Critical couplings of the tail 1/r⁴ with interior 3 − 2r², from Birman–Schwinger traces

In the continuum in three dimensions, H = −∇² − g v(r) (ħ = 1, mass ½), with v(r) = 3 − 2r² for r < 1 and v(r) = 1/r⁴ beyond. Bound states with ℓ = 0 appear at couplings g₁ < g₂ < …. Bound the first two from the sums Tₙ = Σⱼ gⱼ⁻ⁿ, then repeat for ℓ = 1 and for ℓ = 2.

Bounds are rounded outwards (lower ones down, upper ones up). Percentages come from the printed numbers.

At zero energy and r < 1 the radial function is f, with f″ + 2f′/r = −g v f and f(0) = 1, and for r > 1 the decaying radial function is h/r, with h″ = −g v h and h(∞) = 1. They match when the Jost function D(g) = f h + (f′h − f h′), at r = 1, vanishes. In f = Σ(−g)ⁿfₙ and h = Σ(−g)ⁿhₙ, each order multiplies by v and then turns r^p into r^(p+2)/((p + 2)(p + 3)) inside, and r^(−p) into r^(2−p)/((p − 2)(p − 1)) outside. With D = Σ(−g)ⁿdₙ:

f₁ = r²/2 − r⁴/10 and h₁ = 1/(6r²), so at r = 1, f₁ = 2/5, f₁′ = 3/5, h₁′ = −1/3
d₁ = 1 + 1/2 = 3/2 = 1.5
f₂ = 3r⁴/40 − 13r⁶/420 + r⁸/360 and h₂ = 1/(120r⁴), so at r = 1, f₂ = 59/1260, f₂′ = 43/315, h₂′ = −1/30
d₂ = 11/60 + 3/10 + 1/24 = 21/40 = 0.525
f₃ = 3r⁶/560 − 17r⁸/5040 + 59r¹⁰/92400 − r¹²/28080 and h₃ = 1/(5040r⁶), so at r = 1, f₃ = 1748/675675, f₃′ = 2003/180180, h₃′ = −1/840
d₃ = 37/2700 + 349/7560 + 13/600 + 1/720 = 6269/75600 ≈ 0.08292328
d₄ = 4532863/605404800, d₅ ≈ 0.0004381815

Decimals are shown rounded, and later steps use unrounded values. D is the determinant Π(1 − g/gⱼ) of a positive kernel, so T₁ = d₁, T₂ = d₁T₁ − 2d₂, and so on by Newton's identities:

T₂ = 9/4 − 21/20 = 6/5 = 1.2
T₃ = 9/5 − 63/80 + 6269/25200 = 3973/3150 ≈ 1.2612698
T₄ = 3973/2100 − 63/100 + 6269/50400 − 4532863/151351200 = 6415117/4729725 ≈ 1.3563404
T₅ ≈ 1.4628118

Positivity means Tₙ^(−1/n) < g₁ < Tₙ₋₁/Tₙ. By Bonferroni's inequalities, the first zero of D cut off at order n is a lower bound for odd n and an upper one for even n. A validated node count gives 0.9267651 < g₁ < 0.9267652, and brackets give each printed bound's relative error, from the middle of that interval.

n | Tₙ^(−1/n) | Tₙ₋₁/Tₙ | zero at order n
1 | 0.666 (28%) | none | 0.666 (28%)
2 | 0.912 (1.6%) | 1.250 (35%) | 1.060 (14%)
3 | 0.9255 (0.14%) | 0.952 (2.7%) | 0.9197 (0.76%)
4 | 0.92663 (0.015%) | 0.9300 (0.35%) | 0.92717 (0.044%)
5 | 0.926749 (0.0017%) | 0.92722 (0.049%) | 0.926749 (0.0017%)

Four traces also define a 2×2 Ritz problem, (T₁ − gT₂)(T₃ − gT₄) = (T₂ − gT₃)², or g² − 14.15462g + 12.27774 = 0. Its roots G₁ ≈ 0.92828 and G₂ ≈ 13.226 give g₁ ≤ 0.9283, 2.1 times closer than T₃/T₄, and g₂ ≤ 13.23. Taking G₂⁻⁴ ≈ 0.0000327 out of T₄ raises that trace's bound from 0.9266331 to g₁ ≥ 0.9266387, which removes 4.2% of its error. Taking G₁⁻² ≈ 1.1605 out of T₂ gives g₂ ≥ 5.03, which is 17% below the node count's g₂ ≈ 6.0619.

For ℓ = 1, the divisors are (p + 2)(p + 5) and (p − 2)(p + 1), and D = f h + (f′h − f h′)/3:
f₁ = 3r²/10 − r⁴/14 and h₁ = 1/(10r²), so at r = 1, f₁ = 8/35, f₁′ = 11/35, h₁′ = −1/5
d₁ = 1/3 + 1/6 = 1/2 = 0.5
f₂ = 9r⁴/280 − 19r⁶/1260 + r⁸/616 and h₂ = 1/(280r⁴), so at r = 1, f₂ = 37/1980, f₂′ = 59/1155, h₂′ = −1/70
d₂ = 1/28 + 17/350 + 1/120 = 389/4200 ≈ 0.09261905
f₃ = r⁶/560 − 23r⁸/18480 + 971r¹⁰/3603600 − r¹²/55440 and h₃ = 1/(15120r⁶), so at r = 1, f₃ = 17/21450, f₃′ = 53/16380, h₃′ = −1/2520
d₃ = 389/207900 + 2003/415800 + 67/29400 + 1/5040 = 3557/388080 ≈ 0.009165636
d₄ = 10447/18345600
T₂ = 1/4 − 389/2100 = 34/525 ≈ 0.06476190
T₃ = 17/525 − 389/8400 + 3557/129360 = 1097/80850 ≈ 0.01356834
T₄ = 1097/161700 − 6613/1102500 + 3557/776160 − 10447/4586400 = 121829/39414375 ≈ 0.003090979
Then g² − 41.47165g + 161.0944 = 0, so 4.241 ≤ g₁ ≤ 4.339 and, from T₂, 9.2 ≤ g₂ ≤ 37.2.

For ℓ = 2, the divisors are (p + 2)(p + 7) and (p − 2)(p + 3), and D = f h + (f′h − f h′)/5:
f₁ = 3r²/14 − r⁴/18 and h₁ = 1/(14r²), so at r = 1, f₁ = 10/63, f₁′ = 13/63, h₁′ = −1/7
d₁ = 1/5 + 1/10 = 3/10 = 0.3
f₂ = r⁴/56 − 25r⁶/2772 + r⁸/936 and h₂ = 1/(504r⁴), so at r = 1, f₂ = 17/1716, f₂′ = 233/9009, h₂′ = −1/126
d₂ = 19/1260 + 83/4410 + 1/280 = 661/17640 ≈ 0.03747166
f₃ = r⁶/1232 − 29r⁸/48048 + 1531r¹⁰/10810800 − r¹²/95472 and h₃ = 1/(33264r⁶), so at r = 1, f₃ = 433/1276275, f₃′ = 12241/9189180, h₃′ = −1/5544
d₃ = 1637/2702700 + 3431/2522520 + 103/158760 + 1/15120 = 608603/227026800 ≈ 0.002680754
d₄ ≈ 0.0001262534
T₂ = 9/100 − 661/8820 = 166/11025 ≈ 0.01505669
T₃ = 83/18375 − 661/58800 + 608603/75675600 = 62327/47297250 ≈ 0.001317772
T₄ ≈ 0.000395331652 − 0.000564199073 + 0.000804226197 − 0.000505013427 ≈ 0.0001303453
Then g² − 85.21418g + 745.9890 = 0, so 9.35 ≤ g₁ ≤ 9.91 and, from T₃, 15.1 ≤ g₂ ≤ 75.4.

In these two cases node counts give g₁ ≈ 4.2557 and 9.4641, and g₂ ≈ 12.701 and 21.279, so g₂/g₁ goes from 6.54 to 2.98 and 2.25. Bargmann's 1/T₁ now falls short of g₁ by 53% and 65%, and T₂^(−1/2) by 7.7% and 14%. These intervals don't order the second ℓ = 0 level and the first ℓ = 2 level, which the node count puts at g ≈ 6.0619 and 9.4641.